Energy bounds for the spin-½ Heisenberg chain with bonds from the substitution A → AABB, B → A

An infinite chain has spins Sₙ of length ½ (ħ = 1). A bond of type A adds Sₙ·Sₙ₊₁ to H, and one of type B adds 0.25 Sₙ·Sₙ₊₁. The letters are those of the infinite word that A → AABB, B → A generates. Bound the ground-state energy per site, e.

Bounds are rounded outwards (lower ones down, upper ones up). Gaps come from the printed bounds.

The word begins AABBAABBAAAABBAABBAAAABB. The letter counts transform by [[2, 1], [2, 0]], with leading eigenvalue 1 + √3, so A and B have frequencies √3/3 and (3 − √3)/3. Counting longer words in the substituted ones gives theirs likewise. Share each term equally among the windows of three spins that hold it. H is the sum of the windows' operators, so e is at least the mean of their lowest levels.

bonds | frequency | operator | lowest level
AA | (−1 + √3)/2 | 0.5 S₁·S₂ + 0.5 S₂·S₃ | −0.5
AB | (3 − √3)/6 | 0.5 S₁·S₂ + 0.125 S₂·S₃ | −(5 + 2√13)/32 ≈ −0.3816
BA | (3 − √3)/6 | 0.125 S₁·S₂ + 0.5 S₂·S₃ | −(5 + 2√13)/32 ≈ −0.3816
BB | (3 − √3)/6 | 0.125 S₁·S₂ + 0.125 S₂·S₃ | −0.125

So e ≥ −0.3708.

On four spins equal shares give −0.3769. Shares may depend on the word, if they still add up along the chain. These optimized and rounded ones do better:

bonds | frequency | operator | lowest level
AAA | (−3 + 2√3)/3 | 0.3 S₁·S₂ + 0.4 S₂·S₃ + 0.3 S₃·S₄ | −(5 + 2√7)/20 ≈ −0.5146
AAB | (3 − √3)/6 | 0.3 S₁·S₂ + 0.45 S₂·S₃ + 0.05 S₃·S₄ | −(8 + √67)/40 ≈ −0.4046
ABB | (3 − √3)/6 | 0.25 S₁·S₂ + 0.2 S₂·S₃ | −(9 + 2√21)/80 ≈ −0.2271
BAA | (3 − √3)/6 | 0.05 S₁·S₂ + 0.45 S₂·S₃ + 0.3 S₃·S₄ | −(8 + √67)/40 ≈ −0.4046
BBA | (3 − √3)/6 | 0.2 S₂·S₃ + 0.25 S₃·S₄ | −(9 + 2√21)/80 ≈ −0.2271

So e ≥ −0.3466.

On five spins equal shares give −0.3498. These optimized and rounded ones do better:

bonds | frequency | operator | lowest level
AAAA | (−3 + 2√3)/6 | 0.25 S₁·S₂ + 0.25 S₂·S₃ + 0.25 S₃·S₄ + 0.25 S₄·S₅ | −0.4820
AAAB | (−3 + 2√3)/6 | 0.25 S₁·S₂ + 0.5 S₂·S₃ + 0.75 S₃·S₄ + 0.25 S₄·S₅ | −0.8388
AABB | (3 − √3)/6 | 0 | 0
ABBA | (3 − √3)/6 | 0 | 0
BAAA | (−3 + 2√3)/6 | 0.25 S₁·S₂ + 0.75 S₂·S₃ + 0.5 S₃·S₄ + 0.25 S₄·S₅ | −0.8388
BAAB | (2 − √3)/2 | 0.25 S₁·S₂ + S₂·S₃ + S₃·S₄ + 0.25 S₄·S₅ | −(5 + 2√5)/8 ≈ −1.1840
BBAA | (3 − √3)/6 | 0 | 0

So e ≥ −0.3257.

From above, cut the chain into blocks in symmetrized ground states, so that cut bonds average to zero. For example, open blocks have ground energies −0.750 for A, −0.188 for B, −1.616 for AAA, −1.135 for AAB and −0.948 for ABB. Optimized cuts give e ≤ −0.256 for blocks of up to 2 spins, −0.297 for 4, −0.3098 for 6, −0.3105 for 8, −0.3126 for 10, −0.3126 for 12 and −0.3133 for 14. With up to six, the main blocks are AAB (54% of the spins) and AAAAB (46%). After 7 substitutions A and B become blocks of 1552 and 568 spins that tile the chain with the frequencies of A and B. On them, matrix-product states of bond dimension 16 have energies of at most −489.78 and −179.11, so the mean energy over the mean length gives e ≤ −0.3155.

In the optimized lower bounds below, each window may pass to the next any operator on their common spins, which can beat the shares printed above. A gap is the distance to −0.3155, as a fraction of |e| ≈ 0.3155.

spins | words | equal shares | gap | optimized | gap | time
3 | 4 | −0.3708 | 18% | −0.3708 | 18% | 0.1 s
4 | 5 | −0.3769 | 19% | −0.3466 | 9.9% | 0.2 s
5 | 7 | −0.3498 | 11% | −0.32481 | 3.0% | 0.3 s
6 | 8 | −0.352 | 12% | −0.3234 | 2.5% | 0.7 s
7 | 9 | −0.340 | 7.8% | −0.3197 | 1.3% | 1 s
8 | 10 | −0.342 | 8.4% | −0.3195 | 1.3% | 3 s

Hence −0.3195 ≤ e ≤ −0.3155. The lower bound comes from the optimized windows of eight spins in this table, by a separate certificate that is not printed.